Three-spin clusters in a Heisenberg magnet on a graph of nine sites and eleven bonds

Site i has spin sᵢ and spin vector Sᵢ (ħ = 1). Enclose the lowest eigenvalue E₀ of
  (a) H = S₁·S₂ + 4S₁·S₃ + S₂·S₄ + S₃·S₄ + 4S₃·S₅ + S₄·S₆ + 2S₅·S₆ + 2S₅·S₇ + S₆·S₈ + 2S₇·S₈ + S₈·S₉, with all spins 1/2
  (b) H = S₁·S₂ − S₁·S₃ − S₂·S₄ + S₃·S₄ − S₃·S₅ + S₄·S₆ + S₅·S₆ + S₅·S₇ − S₆·S₈ − S₇·S₈ + S₈·S₉, with all spins 1/2

Bounds are rounded outwards (lower ones down, upper ones up). Percentages come from the rounded numbers as printed.

(a) Giving each term its own lowest eigenvalue, E₀ ≥ −15. On the doublets of three spins ½, the swaps 2Sᵢ·Sⱼ + ½ act as reflections in mirrors 60° apart. So a cluster with couplings u, v, w has the levels −(u + v + w)/4 ± R/2, with R² = u² + v² + w² − uv − uw − vw, and a quartet at (u + v + w)/4. Split H into these parts:
  S₁·S₂ + S₁·S₃ has R² = 1 + 1 − 1 = 1, minimum −1
  3S₁·S₃ + 3S₃·S₅ has R² = 9 + 9 − 9 = 9, minimum −3
  S₂·S₄ + S₄·S₆ has R² = 1, minimum −1
  S₃·S₄ + S₃·S₅ has R² = 1, minimum −1
  2S₅·S₆ + 2S₅·S₇ has R² = 4 + 4 − 4 = 4, minimum −2
  S₆·S₈ + S₇·S₈ has R² = 1, minimum −1
  S₇·S₈ + S₈·S₉ has R² = 1, minimum −1
The shared terms add up: 1 + 3 = 4 for S₁·S₃; 3 + 1 = 4 for S₃·S₅; 1 + 1 = 2 for S₇·S₈. So E₀ ≥ −10.

For an upper bound, take 2a + 3b + 2c − d, where a = (1,2)(3,5)(4,6)(7,8), b = (1,3)(2,4)(5,6)(7,8), c = (1,3)(2,4)(5,7)(6,8), d = (1,7)(2,4)(3,5)(6,8) are products of singlets (↑↓ − ↓↑)/√2, with the free spin up. Between two of them, Sᵢ·Sⱼ is −3/4 or 3/4 times the overlap if their bonds link i to j in an odd or even number of steps, and otherwise 0. So
  ⟨a|H|a⟩ = (3/4)(−1 − 4 − 1 − 2) = −6
  ⟨a|b⟩ = 1/4, ⟨a|H|b⟩ = (3/16)(−1 − 4 − 1 − 1 − 4 − 1 − 2 − 2) = −3
  ⟨a|c⟩ = 1/8, ⟨a|H|c⟩ = (3/32)(−1 − 4 − 1 − 1 − 4 − 1 − 2 − 2 − 1 − 2) = −57/32
  ⟨a|d⟩ = −1/4, ⟨a|H|d⟩ = (−3/16)(−1 − 1 − 4 − 1 − 1 − 2) = 15/8
  ⟨b|H|b⟩ = (3/4)(−4 − 1 − 2 − 2) = −27/4
  ⟨b|c⟩ = 1/2, ⟨b|H|c⟩ = (3/8)(−4 − 1 − 2 − 2 − 1 − 2) = −9/2
  ⟨b|d⟩ = −1/4, ⟨b|H|d⟩ = (−3/16)(−4 − 1 − 4 − 2 − 2 − 1 − 2) = 3
  ⟨c|H|c⟩ = (3/4)(−4 − 1 − 2 − 1) = −6
  ⟨c|d⟩ = −1/2, ⟨c|H|d⟩ = (−3/8)(−4 − 1 − 4 − 2 − 1) = 9/2
  ⟨d|H|d⟩ = (3/4)(−1 − 4 − 1) = −9/2
and ⟨H⟩ = [4·(−6) + 12·(−3) + 8·(−57/32) − 4·(15/8) + 9·(−27/4) + 12·(−9/2) − 6·3 + 4·(−6) − 4·(9/2) − 9/2]/[4 + 12·(1/4) + 8·(1/8) − 4·(−1/4) + 9 + 12·(1/2) − 6·(−1/4) + 4 − 4·(−1/2) + 1] = −522/65 ≤ −8.0307.

Hence −10 ≤ E₀ ≤ −8.0307, a gap of 25% of the trial energy's depth below the spectrum's mean (at 0). Numerically (uncertified) E₀ ≈ −8.4431, so the lower bound has 79% of the slack.

(b) Term by term, E₀ ≥ −23/4. Split H into these parts:
  −S₃·S₅ ≥ −1/4
  (1/2)S₁·S₂ − S₁·S₃ has R² = 1/4 + 1 + 1/2 = 7/4, minimum 1/8 − √7/4
  (1/2)S₁·S₂ − S₂·S₄ has R² = 7/4, minimum 1/8 − √7/4
  S₃·S₄ + S₄·S₆ has R² = 1, minimum −1
  S₅·S₆ + S₅·S₇ has R² = 1, minimum −1
  −S₆·S₈ + (1/2)S₈·S₉ has R² = 1 + 1/4 + 1/2 = 7/4, minimum 1/8 − √7/4
  −S₇·S₈ + (1/2)S₈·S₉ has R² = 7/4, minimum 1/8 − √7/4
Here 1/2 + 1/2 = 1 for S₁·S₂, S₈·S₉. So E₀ ≥ −7/4 − √7 ≥ −4.3958.

For an upper bound, take −3a + 4b − 2c + 2d, where a = (1,2)(4,6)(5,7)(8,9), b = (1,2)(3,4)(5,7)(8,9), c = (1,4)(2,3)(5,7)(8,9), d = (1,2)(3,4)(5,6)(7,9). So
  ⟨a|H|a⟩ = (3/4)(−1 − 1 − 1 − 1) = −3
  ⟨a|b⟩ = −1/2, ⟨a|H|b⟩ = (−3/8)(−1 − 1 − 1 − 1 − 1) = 15/8
  ⟨a|c⟩ = 1/4, ⟨a|H|c⟩ = (3/16)(−1 − 1 − 1 − 1 − 1 − 1 − 1) = −21/16
  ⟨a|d⟩ = −1/8, ⟨a|H|d⟩ = (−3/32)(−1 − 1 + 1 − 1 − 1 − 1 − 1 − 1 − 1) = 21/32
  ⟨b|H|b⟩ = (3/4)(−1 − 1 − 1 − 1) = −3
  ⟨b|c⟩ = −1/2, ⟨b|H|c⟩ = (−3/8)(−1 − 1 − 1 − 1 − 1 − 1) = 9/4
  ⟨b|d⟩ = 1/4, ⟨b|H|d⟩ = (3/16)(−1 − 1 − 1 − 1 − 1 − 1 − 1) = −21/16
  ⟨c|H|c⟩ = (3/4)(−1 − 1) = −3/2
  ⟨c|d⟩ = −1/8, ⟨c|H|d⟩ = (−3/32)(−1 − 1 − 1 − 1 − 1 − 1 − 1 − 1 − 1) = 27/32
  ⟨d|H|d⟩ = (3/4)(−1 − 1 − 1) = −9/4
and ⟨H⟩ = [9·(−3) − 24·(15/8) + 12·(−21/16) − 12·(21/32) + 16·(−3) − 16·(9/4) + 16·(−21/16) + 4·(−3/2) − 8·(27/32) + 4·(−9/4)]/[9 − 24·(−1/2) + 12·(1/4) − 12·(−1/8) + 16 − 16·(−1/2) + 16·(1/4) + 4 − 8·(−1/8) + 4] = −3.558.

Hence −4.3958 ≤ E₀ ≤ −3.558, a gap of 24% of the trial energy's depth below the spectrum's mean (at 0). Numerically E₀ ≈ −3.8399, so the lower bound has 66% of the slack.